N-representability conditions beyond T1 and T2: two empty orbitals and three lone pairs of formic anhydride with its C4–O5 bond stretched to 2.95 Å

Formic anhydride (C₂H₂O₃, SMILES O=COC=O, with its heavy atoms numbered from the left), with its C4–O5 bond stretched from 1.18 to 2.95 Å. It lies in the xy plane. We keep 6 electrons in 5 localized RHF/6-31G orbitals, and freeze the other 32. Filled in the mean field: 1 = sp(C4), 2 = p(O5), 3 = pz(O5). Empty: 4 = pz(C4), 5 = p′(O5).

H = Σ h_pq E_pq + ½ Σ (pq|rs)(E_pq E_rs − δ_qr E_ps), where E_pq = a_p†a_q + b_p†b_q, and a and b annihilate up and down electrons. Our bounds are for this finite model, defined by these rounded integrals, with h_pq = h_qp, (pq|rs) = (qp|rs) = (rs|pq) and all others zero. All energies are in millihartree.
h11 = −2008, h22 = −3162, h33 = −3162, h44 = −1558, h55 = −3164, h15 = −137, h25 = −1, h34 = 21
(11|11) = 659, (11|22) = 214, (11|33) = 214, (11|44) = 530, (11|55) = 234, (22|22) = 801, (22|33) = 721, (22|44) = 171, (22|55) = 716, (33|33) = 800, (33|44) = 171, (33|55) = 716, (44|44) = 582, (44|55) = 184, (55|55) = 790
(14|14) = 72, (15|15) = 14, (23|23) = 40, (25|25) = 40, (35|35) = 40, (45|45) = 1
(11|15) = −56, (11|25) = 1, (11|34) = 3, (22|12) = −1, (22|15) = 50, (22|34) = −9, (33|12) = −1, (33|15) = 50, (33|34) = −10, (44|15) = −47, (44|34) = 4, (55|12) = −1, (55|15) = 55, (55|34) = −8
(12|25) = 4, (13|14) = 1, (13|35) = 4, (14|35) = 1, (14|45) = −9, (15|34) = −1, (23|24) = −1, (35|45) = −1

We want a narrow window on the energy E of the lowest singlet. What should we reach for if even the three-index conditions T1 and T2 aren't enough? The variational 2-RDM (two-electron reduced density matrix) lower bound, or bootstrap, is a semidefinite program. Its unknowns are the one- and two-body moments (expectation values), and it minimizes ⟨H⟩ under conditions that the true state meets. The moments that it finds, the minimizer, need not be those of any state. They can be taken real, and averaged over spin rotations and the changes of orbitals' signs that leave H unchanged. We start with the sum rules ⟨N⟩ = 6, ⟨E_pq N⟩ = 6⟨E_pq⟩ and ⟨S²⟩ = 0, and with ⟨O†O⟩ ≥ 0 for every O that removes two electrons (the P condition), adds two (Q) or moves one (G). Once we have added the three-index conditions, we set a target for the gap. At each step we try several further conditions, and keep the cheapest that meets the target, or else the cheapest that gains at least half as much as the best.

For orbital 1, say, n1 = E11, m1 = 2 − n1, q1 = n1 − 1, S1 is its spin, and s1 projects on single occupation. A configuration lists the number of electrons in each orbital. The upper bound comes from a trial state, here the lowest singlet eigenvector, at −9937.244. Its main configurations, with their weights rounded down, are 12111 81.2%, 22200 10.0%, 22110 4.3%, 20202 1.9%, 22002 1.3%, 21201 0.28%. Numbers are computed in floating point unless they are called proved. Proved bounds are rounded outwards. Unproved energies and gains can be off by 1 in their last digit, as we round them so that they add up. Working uses the printed numbers, an expectation value given without working uses the unrounded moments, and a 0 may be a small number rounded.

P, Q and G give −9942.510, which leaves a gap of 5.266. We show a few of the moments, rounded, in units of 10⁻⁴. We mostly pick ones that differ a lot from the trial state's, or that a test below depends on.
moment | meaning | trial state | minimizer
q1 | excess electrons in sp(C4) | 1748 | 3036
s1 | sp(C4) singly occupied | 8142 | 6489
s3 | pz(O5) singly occupied | 8597 | 3944
q1q5 | excess electrons in sp(C4) times excess electrons in p′(O5) | −1119 | −3261
S1·S4 | spin correlation of sp(C4) and pz(C4) | 2033 | 1664
S2·S4 | spin correlation of p(O5) and pz(C4) | −1 | −2259
E53² | a pair from pz(O5) to p′(O5) | −751 | −1999
Against the trial state, the minimizer changes the terms of H that move no electrons by +7.24. Among the others, it saves most on moving a pair from pz(O5) to p′(O5) (−4.99), then a pair from sp(C4) to pz(C4) (−3.69), then a pair from p(O5) to p′(O5) (−2.88).

Erdahl's T1 condition is ⟨O†O + OO†⟩ ≥ 0 for any sum O of products of three annihilators. The three-body terms cancel. T2 is like T1, but for products of a creator followed by two annihilators. The negative eigenvalues of the whole T1 matrix, over spin orbitals, add up to −6061 in those units, with most weight on products of the orbitals 144 (15%), 155 (13%), 344 (10%) and 145 (9%). Those of T2 add up to −41406, led by 3†15 (7%), 5†14 (6%), 1†15 (4%) and 5†34 (3%).

To find the numbered tests, we scan thousands of simple inequalities at the minimizer, and pick a few that it breaks, favouring short ones with a large estimated gain. For contrast, we sometimes add one that it meets.

(1) The spin of pz(C4) can couple to sp(C4) only while that holds one electron, and S1·S4 is −¾ in a singlet and ¼ in a triplet. So S1·S4 ≤ ¼ s1.
⟨¼ s1 − S1·S4⟩ = ¼(6489) − 1664 ≈ −42, which is impossible. The trial state gives 2.9.

(2) X = q1 + q5, the electrons in sp(C4) and p′(O5) less 2, takes integer values, so X² ≥ X.
⟨X⟩ = ⟨q1 + q5⟩ = 3036 + (−1369) = 1667
⟨X²⟩ = ⟨2 − s1 − s5 + 2 q1q5⟩ = 20000 − 6489 − 6519 + 2(−3261) = 470
⟨½X(X − 1)⟩ = ½(470) − ½(1667) = −598.5, which is impossible. The trial state gives 395.

T2′ extends T2 by letting each of its two squares add its own single annihilators, on any of the same orbitals, to O.
Adding all of T1, which costs 875, leaves 2.241. Adding all of T2′ as well, which costs 10455, leaves 0.672.

Step 1. Together they give −9937.916, which leaves a gap of 0.672. We set a target of 0.05.
moment | meaning | trial state | minimizer
m2 | holes in p(O5) | 441 | 3263
S1·S2 | spin correlation of sp(C4) and p(O5) | −1 | −1205
S2·S4 | spin correlation of p(O5) and pz(C4) | −1 | −1338
E52² | a pair from p(O5) to p′(O5) | −941 | −1346
E53² | a pair from pz(O5) to p′(O5) | −751 | −1071
Against the trial state, the minimizer changes the terms of H that move no electrons by +0.67. Among the others, it saves most on moving a pair from p(O5) to p′(O5) (−1.62), then a pair from pz(O5) to p′(O5) (−1.28), then a pair from sp(C4) to pz(C4) (−1.24).

(3) X = q1 + q5, the electrons in sp(C4) and p′(O5) less 2, takes integer values, so X² ≥ X.
⟨X⟩ = ⟨q1 + q5⟩ = 2257 + (−1062) = 1195
⟨X²⟩ = ⟨2 − s1 − s5 + 2 q1q5⟩ = 20000 − 7617 − 7495 + 2(−1729) = 1430
⟨½X(X − 1)⟩ = ½(1430) − ½(1195) = 117.5, so it holds. The trial state gives 395.

We can ask that a few orbitals have a positive reduced density matrix, with only the electron numbers and spins that the other orbitals can complete. Its higher moments are new unknowns, shared with any other condition on those orbitals.
A condition's cost is its number of Lagrange multipliers: one for an equation or inequality, and r(r + 1)/2 for each spin block with r rows, which makes 1000 for P, Q and G. Its least eigenvalue is that of its matrix at the current minimizer, in the moments' units, with a row for each distinct product of operators. Its gain is the rise in the bound when we add it and solve again. A density matrix has a row for each allowed state. Higher moments are chosen to make the least eigenvalue as large as possible, even where kept conditions share them.
To search for good orbitals for a type and size of condition, we find its least eigenvalue on up to 20 sets, and try those where it is lowest. Other candidates may just take the orbitals of a numbered test.
condition | cost | least eigenvalue | gain
density matrix of {1,2,5} | 91 | −13 | 0.055
density matrix of {1,2,3,5} | 475 | −16 | 0.507
density matrix of {1,2,4,5} | 475 | −10 | 0.549
density matrix of {2,3,4,5} | 475 | −15 | 0.215
density matrices of all triples | 910 | −14 | 0.523
We keep the density matrix of {1,2,4,5}, and the gap falls to 0.123.

Step 2. The unit is now 10⁻⁵.
moment | meaning | trial state | minimizer
m2 | holes in p(O5) | 4414 | 26344
S1·S2 | spin correlation of sp(C4) and p(O5) | −13 | −10624
S2·S4 | spin correlation of p(O5) and pz(C4) | −9 | −11654
E51 | an electron from sp(C4) to p′(O5) | 18980 | 19240
E32² | a pair from p(O5) to pz(O5) | 3358 | 2759

The Brillouin conditions are ⟨[H, E_pq]⟩ = 0, which holds in any eigenstate.
condition | cost | least eigenvalue | gain
Brillouin conditions | 10 | – | 0.001
density matrix of {3,4,5} | 91 | −13 | 0.006
density matrix of {1,2,3,4} | 475 | −7.3 | 0.046
density matrix of {1,3,4,5} | 475 | −55 | 0.110
density matrix of {2,3,4,5} | 475 | −27 | 0.061
density matrices of all triples | 910 | −15 | 0.020
The last addition has cut the gain of the density matrices of all triples from 0.523 to 0.020. We keep the density matrix of {1,3,4,5}, and the gap falls to 0.013.

These two additions cost 950, and meet the target. Leaving out each addition in turn would lose 0.071 and 0.110. With our additions but without T2′, the gap would be 0.019.

For the conditions that we kept, the Lagrange multipliers write H as a constant plus terms with nonnegative expectation values (a sum-of-squares certificate, too long to print). Rounding them and the trial state, checking in exact arithmetic and rounding the result outwards proves −9937.257 ≤ E ≤ −9937.243.
Evaluating the certificate in the trial state shows where the remaining gap is, rounded so as to add up: 0.003 in Q, 0.001 in all of T1, 0.003 in all of T2′, 0.005 in the density matrix of {1,2,4,5} and 0.001 in the density matrix of {1,3,4,5}. The other conditions have under 0.001 each.